Bounds on CH₃⁷⁺ (line with spacings R, 3R/2 and R, R = 1 bohr) carried over from other molecules

Two electrons move in the continuum around fixed nuclei: H(1), C, H(2) and H(3) lie on a line in that order, with spacings R, 3R/2 and R, where R = 1. In atomic units Ĥ = h₁ + h₂ + 1/r₁₂, with h = −∇²/2 − 1/r_H(1) − 6/r_C − 1/r_H(2) − 1/r_H(3). Energies omit the nuclear repulsion, 1/1 + 6/1 + 6/1.5 + 1/2.5 + 6/2.5 + 1/3.5 ≈ 14.086. The point group is C∞v, of whose rotations about the z axis only multiples of 45° are used to sort the states. How well do certified results for other charges and sizes bound the energy E of its lowest singlet and triplet, with no new integral?

Bounds are rounded outwards (lower ones down, upper ones up), with L/κ and its weighted sum rounded down and the cost of missing charge up. Percentages come from the printed numbers.

Let another molecule have the certified lower bound L, and fit on some of these centres when enlarged κ times. Scaling gives κT − ΣZ/r + 1/r₁₂ ≥ L/κ with its charges Z, where T is the kinetic energy. From a library of solved molecules of comparable charge and size, a linear program picks some, with weights w that use no more repulsion than Ĥ has (Σw ≤ 1), and leave a share t = 1 − Σwκ ≥ 0 of T. If charges totalling z are missing once w is rounded down, they and tT are bounded like a hydrogenic atom, which costs z²/t for singlets and 5z²/(8t) for triplets. Then E is at least Σ wL/κ less that cost. Each row names a molecule, its charges and the centres that it is put on, and κ is the first two centres' distance here over that in the molecule (rounded up if irrational). The linear program is run with molecules of up to two, three and then four centres, and a run is left out if it closes under a tenth of the remaining gap to the direct upper bound below.

singlets of diatomics | L | κ | Z at H(1) | Z at C | Z at H(2) | Z at H(3) | L/κ | w
BH⁴⁺ (5, 1) on C, H(3) | −22.698 | 2.5/3 = 5/6 | 0 | 5 | 0 | 1 | −27.238 | 0.5
BLi⁶⁺ (5, 3) on C, H(3) | −24.434 | 2.5/2.5 = 1 | 0 | 5 | 0 | 3 | −24.434 | 1/6
NC¹¹⁺ (7, 6) on C, H(1) | −56.939 | 1/1 = 1 | 6 | 7 | 0 | 0 | −56.939 | 1/6
FC¹³⁺ (9, 6) on C, H(2) | −87.565 | 1.5/1 = 1.5 | 0 | 9 | 6 | 0 | −58.377 | 1/6
weighted sum |  | 1 | 1 | 6 | 1 | 1 | −36.9107 | 1

No charge is missing, so E ≥ −36.9107.

singlets of up to four centres | L | κ | Z at H(1) | Z at C | Z at H(2) | Z at H(3) | L/κ | w
CH₂⁶⁺ (1, 1, 6) on H(3), H(2), C | −34.542 | 1/1 = 1 | 0 | 6 | 1 | 1 | −34.542 | 0.002
BH₃⁶⁺ (1, 5, 1, 1) on H(1), C, H(2), H(3) | −25.340 | 1/1.25 = 0.8 | 1 | 5 | 1 | 1 | −31.675 | 0.934
BLi⁶⁺ (5, 3) on C, H(3) | −24.434 | 2.5/2.5 = 1 | 0 | 5 | 0 | 3 | −24.434 | 0.02
ON¹³⁺ (8, 7) on C, H(2) | −73.250 | 1.5/1 = 1.5 | 0 | 8 | 7 | 0 | −48.834 | 0.008
FHe⁹⁺ (9, 2) on C, H(1) | −82.228 | 1/0.6 = 5/3 | 2 | 9 | 0 | 0 | −49.337 | 0.032
weighted sum |  | 6259/7500 | 0.998 | 5.134 | 0.992 | 0.996 | −32.1117 | 0.996

With z = 0.002 + 0.866 + 0.008 + 0.004 and t = 1241/7500, E ≥ −32.1117 − 4.6801 = −36.7918. From above, the library's best singlet trial function for this shape, that of BH₃⁶⁺ (1, 5, 1, 1) on H(1), C, H(2), H(3), with κ = 0.8, has T ≤ 22.026, 1/r₁₂ ≤ 2.815 and Σ1/r ≥ 1.604 at H(1), 9.373 at C, 1.065 at H(2) and 0.639 at H(3), so E ≤ 22.026/0.8² + (2.815 − 1.604 − 6·9.373 − 1.065 − 0.639)/0.8 ≤ −36.498.

triplets of diatomics | L | κ | Z at H(1) | Z at C | Z at H(2) | Z at H(3) | L/κ | w
NeB¹³⁺ (10, 5) on C, H(2) | −76.907 | 1.5/1 = 1.5 | 0 | 10 | 5 | 0 | −51.272 | 0.2
BeLi⁵⁺ (4, 3) on C, H(1) | −17.246 | 1/1.25 = 0.8 | 3 | 4 | 0 | 0 | −21.558 | 0.005
BHe⁵⁺ (5, 2) on C, H(1) | −19.284 | 1/1.25 = 0.8 | 2 | 5 | 0 | 0 | −24.105 | 0.405
BLi⁶⁺ (5, 3) on C, H(1) | −21.731 | 1/1.5 = 2/3 | 3 | 5 | 0 | 0 | −32.597 | 0.05
BLi⁶⁺ (5, 3) on C, H(3) | −19.815 | 2.5/2.5 = 1 | 0 | 5 | 0 | 3 | −19.815 | 0.333
CBe⁸⁺ (6, 4) on C, H(1) | −33.279 | 1/1.25 = 0.8 | 4 | 6 | 0 | 0 | −41.599 | 0.005
weighted sum |  | 599/600 | 0.995 | 5.99 | 1 | 0.999 | −28.5610 | 0.998

With z = 0.005 + 0.01 + 0.001 and t = 1/600, E ≥ −28.5610 − 0.0960 = −28.6570.

triplets of up to four centres | L | κ | Z at H(1) | Z at C | Z at H(2) | Z at H(3) | L/κ | w
BeH₃⁵⁺ (1, 4, 1, 1) on H(1), C, H(2), H(3) | −12.812 | 1/1.25 = 0.8 | 1 | 4 | 1 | 1 | −16.015 | 0.045
BH₃⁶⁺ (1, 5, 1, 1) on H(1), C, H(2), H(3) | −18.201 | 1/1.25 = 0.8 | 1 | 5 | 1 | 1 | −22.752 | 0.954
weighted sum |  | 0.7992 | 0.999 | 4.95 | 0.999 | 0.999 | −22.4261 | 0.999

With z = 0.001 + 1.05 + 0.001 + 0.001 and t = 0.2008, E ≥ −22.4261 − 3.4513 = −25.8774. From above, the library's best triplet trial function for this shape, that of BH₃⁶⁺ (1, 5, 1, 1) on H(1), C, H(2), H(3), with κ = 0.8, has T ≤ 14.875, 1/r₁₂ ≤ 0.973 and Σ1/r ≥ 2.136 at H(1), 6.055 at C, 1.018 at H(2) and 0.612 at H(3), so E ≤ 14.875/0.8² + (0.973 − 2.136 − 6·6.055 − 1.018 − 0.612)/0.8 ≤ −25.661.

Solving this system directly shows the losses. In brackets is each bound's distance from the direct upper bound, relative to the ionization energy (the ion's ground energy, from a separate trial function, less this level's upper bound: −20.067 + 36.541 = 16.474 for ¹Σ⁺, −20.067 + 25.711 = 5.644 for ³Σ⁺):

spin | direct enclosure | direct, without electron repulsion | carried lower bounds | carried upper bound
singlet | [−36.5411949, −36.5411811] | −40.144 (22%) | −36.9107 (2.2%), −36.7918 (1.5%) | −36.498 (0.26%)
triplet | [−25.7130, −25.7116] | −26.988 (23%) | −28.6570 (52%), −25.8774 (2.9%) | −25.661 (0.90%)

The carried bounds alone put the triplet at least 10.6206 above the singlet.